Handy–Bessis bounds for the potential −1/r + 2r³ + 0.5r⁴ (two dimensions, ℓ = 1)

A particle in two dimensions has H = p² + V(r), with V = −1/r + 2r³ + 0.5r⁴ and ħ = 2m = 1. Its angular momentum is ℓ = 1. Bound the lowest level of this sector, E₀.

Bounds, including derived ones, are rounded outwards (lower ones down, upper ones up). Widths and widening factors come from the printed numbers.

The reduced radial function u obeys −u″ + Uu = Eu, with U = 0.75r⁻² − r⁻¹ + 2r³ + 0.5r⁴, and vanishes at the origin like r^(3/2). The lowest state has no node, so μₜ = ∫rᵗ Gu dr, with G = r^(3/2), are the moments of a positive measure. For a test function Gh, (H − E)Gh = GR with
  R = −h″ − 3r⁻¹h′ + (0.5r⁴ + 2r³ − r⁻¹ − E)h.
At E = E₀, ∫GRu dr = 0. Taking h = rᵗ gives
  0.5μₜ₊₄ + 2μₜ₊₃ − Eμₜ − μₜ₋₁ − t(t + 2)μₜ₋₂ = 0
With μ₀ = 1, in terms of E, μ₁, μ₋₁, μ₂ and μ₃,
  μ₄ = 2E + 2μ₋₁ − 4μ₃
  μ₅ = 2 − 8E + 2Eμ₁ − 2μ₋₁ + 16μ₃
  μ₆ = 8 + 32E + 2μ₁ − 8Eμ₁ + 8μ₋₁ + 2Eμ₂ − 64μ₃
  μ₇ = −32 − 128E + 22μ₁ + 32Eμ₁ − 32μ₋₁ + 2μ₂ − 8Eμ₂ + 256μ₃ + 2Eμ₃

Their Hankel matrix must be positive, also when weighted by r⁻¹. For instance,
  μ₂μ₄ − μ₃² = 2Eμ₂ − 4μ₂μ₃ + 2μ₂μ₋₁ − μ₃² ≥ 0
  μ₃μ₅ − μ₄² = −4E² + 2μ₃ + 8Eμ₃ − 8Eμ₋₁ + 2Eμ₁μ₃ + 14μ₃μ₋₁ − 4μ₋₁² ≥ 0
Where that fails, some h has R > 0, which the integral above forbids at E₀. At E = 4,
  h = r² − 4r + 4.2
  h′ = 2r − 4
  h″ = 2
  R = 0.5r⁶ − 5.9r⁴ + 8.4r³ − 4r² + 15r − 20.8 + 7.8r⁻¹
R is positive for r > 0, with minimum 0.37 at r ≈ 0.748. As h > 0 too, the local energy E + R/h exceeds E, and E₀ > 4 (Barta).
At E = 6.5,
  h = r⁴ − 5r³ + 7r² + 0.7r − 5.2
  h′ = 4r³ − 15r² + 14r + 0.7
  h″ = 12r² − 30r + 14
  R = 0.5r⁸ − 0.5r⁷ − 6.5r⁶ + 14.35r⁵ − 7.7r⁴ + 21.1r³ − 64.5r² + 63.45r − 22.9 + 3.1r⁻¹
R is positive for r > 0, with minimum 0.094 at r ≈ 1.20. Here h changes sign at r ≈ 1.69. Kept only where h < 0, so that hR < 0, the test function is a trial state of energy below E, so E₀ < 6.5.
The table has the best bounds found as more moments are used, each with an exactly checked h. Diagonalization guides the search for E. The interval's width is relative to the first excitation energy in this sector, E₁ − E₀ ≈ 9.79.

moments up to | matrix size | E₀ | width | seconds
r⁴ | 3 | none | — | 0.02
r⁶ | 4 | ≥ 4.6 | — | 0.03
r⁸ | 5 | [4.6, 6.3] | 0.17 | 0.04
r¹⁰ | 6 | [5.59, 6.00] | 0.042 | 0.05
r¹² | 7 | [5.676, 5.750] | 0.0076 | 0.06
r¹⁴ | 8 | [5.711, 5.724] | 0.0013 | 0.08
r¹⁶ | 9 | [5.7165, 5.7184] | 1.9×10⁻⁴ | 0.1
r²⁰ | 11 | [5.717263, 5.71733] | 6.8×10⁻⁶ | 0.1
r²⁴ | 13 | [5.71727410, 5.7172760] | 1.9×10⁻⁷ | 0.2

With moments up to r¹⁰: leaving out the matrix weighted by r⁻¹ widens the interval to [−11.5, 28.2], by a factor of 97. Any positive factor may multiply both the measure and the test function, which changes the recursion. With moments up to r¹⁰, and factors scaled to the diagonalized state's size:

factor | E₀ | width
exp(−r) | [5.60, 5.87] | 0.028
exp(−2r) | [5.52, 5.762] | 0.025
exp(−6r) | [5.43, 5.97] | 0.055
exp(−0.5r²) | [5.684, 5.741] | 0.0058
exp(−r²) | [5.7141, 5.727] | 0.0013
exp(−3r²) | [−166.1, 6.6] | 18

With the factor exp(−r²),
  R = −h″ + (4r − 3r⁻¹)h′ + (0.5r⁴ + 2r³ − 4r² + 8 − r⁻¹ − E)h
  0.5μₜ₊₄ + 2μₜ₊₃ − 4μₜ₊₂ + [4(t + 2) − E]μₜ − μₜ₋₁ − t(t + 2)μₜ₋₂ = 0
At E = 5.64,
  h = r⁴ − 5.4r³ + 8r² − 6.3r + 14
  h′ = 4r³ − 16.2r² + 16r − 6.3
  h″ = 12r² − 32.4r + 16
  R = 0.5r⁸ − 0.7r⁷ − 10.8r⁶ + 34.45r⁵ − 19.24r⁴ − 25.344r³ + 8.28r² + 32.932r − 24.66 + 4.9r⁻¹
R is positive for r > 0, with minimum 0.17 at r ≈ 0.457. Also h > 0, so E₀ > 5.64.
At E = 5.8,
  h = r⁴ + 300r³ − 530r² + 530r − 1700
  h′ = 4r³ + 900r² − 1060r + 530
  h″ = 12r² + 1800r − 1060
  R = 0.5r⁸ + 152r⁷ + 331r⁶ − 1995r⁵ + 2348.2r⁴ − 1261r³ + 1070r² − 684r − 30 + 110r⁻¹
R is positive for r > 0, with minimum 20 at r ≈ 0.681. Here h changes sign at r ≈ 2.15, so E₀ < 5.8.

moments up to | E₀ with this factor | width | seconds
r⁴ | none | — | 0.02
r⁶ | [5.0, 6.08] | 0.11 | 0.04
r⁸ | [5.66, 5.78] | 0.012 | 0.05
r¹⁰ | [5.7141, 5.727] | 0.0013 | 0.05
r¹² | [5.7160, 5.71744] | 1.5×10⁻⁴ | 0.07
r¹⁴ | [5.717260, 5.71740] | 1.4×10⁻⁵ | 0.09
r¹⁶ | [5.717262, 5.7172770] | 1.5×10⁻⁶ | 0.1
r²⁰ | [5.71727434, 5.71727448] | 1.4×10⁻⁸ | 0.2

E₀ is concave in the coefficient of r⁴ in V, with slope ⟨r⁴⟩. The same method gives E₀ ≥ 5.4854787 at 0.3 and E₀ ≥ 5.9304201 at 0.7. The chords to E₀ ≤ 5.71727448 at 0.5 put ⟨r⁴⟩ in [1.065, 1.159], and diagonalization gives 1.109.

Let E* be the lowest level for ℓ = 2. With test functions r^(5/2) exp(−r²) h,
  R = −h″ + (4r − 5r⁻¹)h′ + (0.5r⁴ + 2r³ − 4r² + 12 − r⁻¹ − E)h
  0.5μₜ₊₄ + 2μₜ₊₃ − 4μₜ₊₂ + [4(t + 3) − E]μₜ − μₜ₋₁ − t(t + 4)μₜ₋₂ = 0
  μ₄ = −24 + 2E + 2μ₋₁ + 8μ₂ − 4μ₃
  μ₅ = 98 − 8E − 32μ₁ + 2Eμ₁ + 2μ₋₁ − 32μ₂ + 24μ₃
  μ₆ = −560 + 48E + 130μ₁ − 8Eμ₁ + 8μ₋₁ + 152μ₂ + 2Eμ₂ − 128μ₃
At E = 10.27,
  h = r⁴ − 5r³ + 7r² − 5.2r + 9.9
  h′ = 4r³ − 15r² + 14r − 5.2
  h″ = 12r² − 30r + 14
  R = 0.5r⁸ − 0.5r⁷ − 10.5r⁶ + 31.4r⁵ − 15.72r⁴ − 29.05r³ + 1.51r² + 68.204r − 61.673 + 16.1r⁻¹
R is positive for r > 0, with minimum 0.053 at r ≈ 1.31. Also h > 0, so E* > 10.27.
At E = 10.55,
  h = r² − r − 3.3
  h′ = 2r − 1
  h″ = 2
  R = 0.5r⁶ + 1.5r⁵ − 7.65r⁴ − 2.6r³ + 22.65r² − 6.45r − 15.785 + 8.3r⁻¹
R is positive for r > 0, with minimum 0.083 at r ≈ 0.792. Here h changes sign at r ≈ 2.38, so E* < 10.55.
Moments up to r²⁰ put E* in [10.31602098, 10.31602120], and E* − E₀ in [4.59874650, 4.59874686].